Certifying the spin gap of a C₁₀H₁₀ dication with one square in the Pariser–Parr–Pople model

The neutral parent is C₁₀H₁₀, with the SMILES C=CC(=C)C=CC1=CC=C1. Its 10 carbons, numbered in that order, have one π orbital each, and the 10 bonds are 1–2–3–4, 5–6–7–8–9–10, 3–5 and 7–10. The Hamiltonian is H = −Σ tᵢⱼhᵢⱼ + U Σ nᵢ↑nᵢ↓ + Σ Vᵢⱼ(nᵢ − 1)(nⱼ − 1), where hᵢⱼ = Σσ (c†ᵢσ cⱼσ + h.c.) hops along a bond. The hopping tᵢⱼ is 2.6 eV on 1–2, 3–4 and 5–6, 2.2 eV on 2–3, 3–5 and 6–7, and 2.4 eV on the other bonds, with U = 11.13 eV. The geometry is idealized as flat, with bonds of 1.4 Å, regular rings, radial bonds from the rings and 120° angles in the chains; 1–2–3–5, 2–3–5–6, 3–5–6–7 and 5–6–7–10 are trans. The last sum has each pair of atoms once. At r Å apart, Vᵢⱼ is the Mataga–Nishimoto form U/(1 + Ur/14.4) rounded to 0.01 eV, which at the shortest distances gives 5.35 eV at 1.40 Å, 4.40 eV at 1.98 Å and 3.87 eV at 2.425 Å.

For eight π electrons in this finite lattice model, E(S) is the lowest energy with total spin S. Which spin lies lowest, and by how much?

Bounds are rounded outwards (lower ones down, upper ones up). Gaps and ratios come from the rounded numbers.

The Hückel levels are ±5.245, ±4.482, ±2.729, ±1.671 and 0 (twice) eV, so eight free electrons close a shell below a gap of 1.671 eV. The table has the first four of the five possible spins.

S | multiplets | free electrons | E(S) ≤ (Lanczos vector)
0 | 13,860 | −28.25 | −17.805
1 | 20,790 | −26.58 | −17.631
2 | 8,250 | −23.85 | −15.808
3 | 1,155 | −17.70 | −11.892

The trial states suggest Δ = E(1) − E(0) ≈ 0.174 eV, but a positive lower bound on Δ needs a lower bound on E(1) above −17.805 eV. We minimize ⟨H⟩ over moments for which ⟨A†B⟩ is a positive semidefinite matrix, and verify the dual solution in interval arithmetic. The sector enters as ⟨A†Z⟩ = 0 for Z = Σnᵢ − 8 and the total Sᶻ − S and S⁺, which annihilate a multiplet's top state. Rung 0 draws A and B from 1, cᵢσ, nᵢ, nᵢ↑nᵢ↓, cᵢ↑cᵢ↓ and the spins Sᵢ, and each later rung adds a family, all together with adjoints, spin-rotated images and i ↔ j.

rung | added | moments | seconds | E(0) ≥ | E(1) ≥ | Δ ≥ | Δ ≤
0 | – | 335 and 615 | 0.7 | −26.175 | −25.548 | −7.743 | 8.544
1 | nᵢ↓cᵢ↑ on the 10 atoms | 470 and 885 | 0.9 | −22.058 | −21.267 | −3.462 | 4.427
2 | c†ᵢσ cⱼσ′ and cᵢσ cⱼσ′ on the 10 bonds | 1018 and 2357 | 12 | −20.106 | −19.319 | −1.514 | 2.475
3 | Sᶻᵢcⱼ↑ + S⁻ᵢcⱼ↓ on the 10 bonds | 1470 and 3261 | 24 | −19.333 | −18.670 | −0.865 | 1.702

No rung proves Δ > 0: the last leaves 1.039 eV between the bounds on E(1), which is 6.0 times the expected gap. The differences of each rung's two lower bounds, 0.791, 0.787 and 0.663 eV from rung 1 on, are only estimates. At rung 1, a rotation-invariant mixture with only ⟨S²⟩ ≥ 2 has 470 moments and gives E(1) ≥ −22.058 eV, a loss of 0.791 eV. Keeping Sᶻ = 1 but dropping the condition on S⁺ gives −21.267 eV, with no loss at these digits.

Some uncertified moments at rung 3, beside the trial states', are:

moment | S = 0, optimum | S = 0, trial | S = 1, optimum | S = 1, trial
⟨Sᶻ₁⟩ | 0.000 | 0.000 | 0.173 | 0.189
⟨Sᶻ₂⟩ | 0.000 | 0.000 | 0.065 | 0.063
⟨Sᶻ₃⟩ | 0.000 | 0.000 | 0.020 | 0.013
⟨Sᶻ₄⟩ | 0.000 | 0.000 | 0.231 | 0.214
⟨Sᶻ₅⟩ | 0.000 | 0.000 | 0.056 | −0.016
⟨Sᶻ₆⟩ | 0.000 | 0.000 | 0.044 | 0.029
⟨Sᶻ₇⟩ | 0.000 | 0.000 | 0.050 | −0.032
⟨Sᶻ₈⟩ | 0.000 | 0.000 | 0.147 | 0.285
⟨h₁₂⟩ | 1.364 | 1.538 | 1.249 | 1.274
⟨h₂₃⟩ | 0.894 | 0.831 | 0.983 | 0.998
⟨h₃₄⟩ | 1.284 | 1.228 | 1.178 | 1.252
⟨h₃₅⟩ | 0.843 | 0.908 | 0.819 | 0.676
⟨h₅₆⟩ | 1.319 | 1.269 | 1.306 | 1.490
⟨h₆₇⟩ | 1.030 | 1.048 | 0.975 | 0.828
⟨h₇₈⟩ | 0.842 | 0.770 | 0.857 | 0.876
⟨h₇,₁₀⟩ | 0.845 | 0.788 | 0.859 | 0.890
electrons per orbital at −2.729 | 1.844 | 1.880 | 1.745 | 1.829
electrons per orbital at −1.671 | 1.343 | 1.420 | 1.054 | 0.985
electrons per orbital at 0.000 | 0.388 | 0.289 | 0.579 | 0.564
electrons per orbital at 1.671 | 0.093 | 0.108 | 0.095 | 0.062